Local-energy lower bounds in the M = 0⁺ sector of charges −1, −1, +1 with masses 4, 1, 1 in a plane

Particles 1, 2 and 3 have charges −1, −1, +1 and masses 4, 1, 1, and move in a continuous plane, with 1/r potentials. With ħ = 1,
H = p₁²/8 + p₂²/2 + p₃²/2 − 1/r₁ − 1/r₂ + 1/r₁₂,
where r₁ and r₂ are measured from particle 3 and p₃ = −p₁ − p₂.
The M = 0⁺ sector has angular momentum 0 and even parity under reflection. Its continuum starts at E∞ = −1.6, the 1s energy of the pair (1, 3), whose reduced mass is 0.8. Bound the bottom E₁ of its spectrum from below without knowing any higher level, with gaps relative to |E∞|.

Bounds and the final range are rounded outwards (lower ends down, upper ends up). Gaps come from the printed numbers.

Barta's inequality. Take φ = exp(−S), which needn't be normalizable. Writing ψ = φf gives ⟨H⟩ = ∫ |φ|² Σᵢ|∇ᵢf|²/(2mᵢ) + ⟨Hφ/φ⟩, so E₁ is at least the infimum of the local energy Hφ/φ = V + Σᵢ(ΔᵢS − |∇ᵢS|²)/(2mᵢ). The poles of the potential V cancel if S's slope in each distance is exactly that pair's reduced mass times its attraction, divided by ½ (in a plane), here 0.8 × 1/0.5, 0.5 × 1/0.5 and −0.8 × 1/0.5. That gives S₀ = 1.6r₁ + r₂ − 1.6r₁₂ and, with θᵢ the angle at particle i,
Hφ/φ = −4.2 + 0.64 cos θ₁ + 1.6 cos θ₂ − 1.6 cos θ₃.
This is least on a straight line, since a stationary triangle would need all three cosines' coefficients to share a strict sign. With particle 1, 2 or 3 in the middle it is −4.84, −6.76 or −0.36, so E₁ ≥ −6.76. Dropping the repulsion and p₃² gives −10, which is worse. From above, 126 Hylleraas terms give E₁ ≤ −1.6143.

Cubic corrections. Take S = S₀ + P/(ℓ² + r₁² + r₂²) with ℓ = 1, where the cubic P leaves those slopes unchanged wherever two particles meet. Hφ/φ is concave in P, so the best P solves a convex problem. Its terms were dropped one at a time, always the one least missed on a sample of triangles. The table admits them in the reverse order, and gives the best bound so far:
term added | E₁ ≥ | gap/|E∞|
r₁₂² | −6.76 | 3.2
r₁(r₂² − r₁₂²) | −5.02 | 2.1
r₂³ | −4.83 | 2.0
r₂(r₁² − r₁₂²) | −4.58 | 1.9
r₁₂³ | −4.58 | 1.9
[r₁r₂(r₁ + r₂ − r₁₂) + r₁₂(r₁² + r₂²)/2] | −4.49 | 1.8
r₁³ | −3.85 | 1.4
r₁₂(r₁² − r₂²) | −3.78 | 1.4
r₁² | −3.65 | 1.3
r₂² | −3.64 | 1.3
With all the terms, ℓ = 0.3 gives −4.55, ℓ = 0.6 gives −3.98 and ℓ = 3 gives −4.3.

Certificates. Clearing denominators turns Hφ/φ − E into a polynomial of degree 11, and its Bernstein coefficients are checked to be nonnegative on boxes of size and shape that cover all triangles, however large. With P's coefficients rounded, which can cost a little,
P = 0.81r₁₂² − 0.72r₁(r₂² − r₁₂²) proves E₁ ≥ −5.03;
P = 1.1r₁₂² − 0.47r₂³ − 0.11r₁₂³ − 0.47r₁(r₂² − r₁₂²) − 0.46r₂(r₁² − r₁₂²) + 0.29[r₁r₂(r₁ + r₂ − r₁₂) + r₁₂(r₁² + r₂²)/2] proves E₁ ≥ −4.53;
P = 0.609r₁² + 0.104r₂² + 1.29r₁₂² − 0.944r₁³ − 1.19r₂³ − 0.991r₁₂³ − 1.63r₁(r₂² − r₁₂²) − 1.36r₂(r₁² − r₁₂²) − 0.393r₁₂(r₁² − r₂²) + 1.8[r₁r₂(r₁ + r₂ − r₁₂) + r₁₂(r₁² + r₂²)/2] proves E₁ ≥ −3.66. On a few triangles, the local energy of S₀ compares as follows with that for the last P, whose three parts use the unrounded slopes:
r₁, r₂, r₁₂ | Hφ/φ for S₀ | S's three slopes | V | terms linear in S | quadratic term | Hφ/φ
0.3, 0.6, 0.3 | −4.8 | 1.74, 0.497, −0.582 | −1.7 | 3.8 | −3.2 | −1.1
0.3, 0.6, 0.6 | −3.0 | 1.72, 0.635, −0.0615 | −3.3 | 3.8 | −2.5 | −2.0
0.3, 0.6, 0.9 | −0.4 | 1.86, 0.858, 0.0896 | −3.9 | 4.6 | −1.4 | −0.7
0.3, 1.5, 1.8 | −0.4 | 1.79, 0.0157, 0.274 | −3.4 | 3.4 | −2.1 | −2.1
0.6, 0.3, 0.3 | −6.8 | 1.49, 0.921, −0.695 | −1.67 | 3.33 | −4.29 | −2.63
0.6, 3, 3 | −2.7 | 1.61, −0.323, 0.322 | −1.7 | 1.3 | −1.6 | −2.0
0.9, 1.2, 1.5 | −2.5 | 1.20, 0.0781, 0.494 | −1.3 | −0.4 | −1.2 | −2.9
1.5, 0.6, 1.2 | −5.1 | 0.574, 0.878, 0.236 | −1.5 | 1.5 | −1.3 | −1.3

What holds the cubic bound down at ℓ = 1. The dual optimum (uncertified) is a distribution over the triangles where Hφ/φ is least. Each row merges nearby triangles and shows the heaviest:
weight | r₁, r₂, r₁₂
36% | 0.75, 0.91, 1.46
24% | infinitely large, as 1.00 : 1.00 : ≈ 0 (flat)
20% | 0.297, 0.297, ≈ 0 (flat)
11% | ≈ 0, 0.947, 0.947 (flat)
5% | infinitely large, as 1.00 : ≈ 0 : 1.00 (flat)
4% | 0.752, ≈ 0, 0.752 (flat)
< 1% | all others

Higher degrees. Take S = S₀ + P/(ℓ² + r₁² + r₂²)ⁿ, with P of degree 2n + 1 and ℓ from a coarse scan:
n | coefficients | ℓ | E₁ ≥ | gap/|E∞| | seconds
1 | 10 | 1 | −3.64 | 1.3 | 0.4
2 | 40 | 1 | −1.927 | 0.20 | 3
3 | 98 | 1 | −1.6691 | 0.034 | 20
So −1.6691 ≤ E₁ ≤ −1.6143. The binding energy lies between 0.0143 and 0.0691.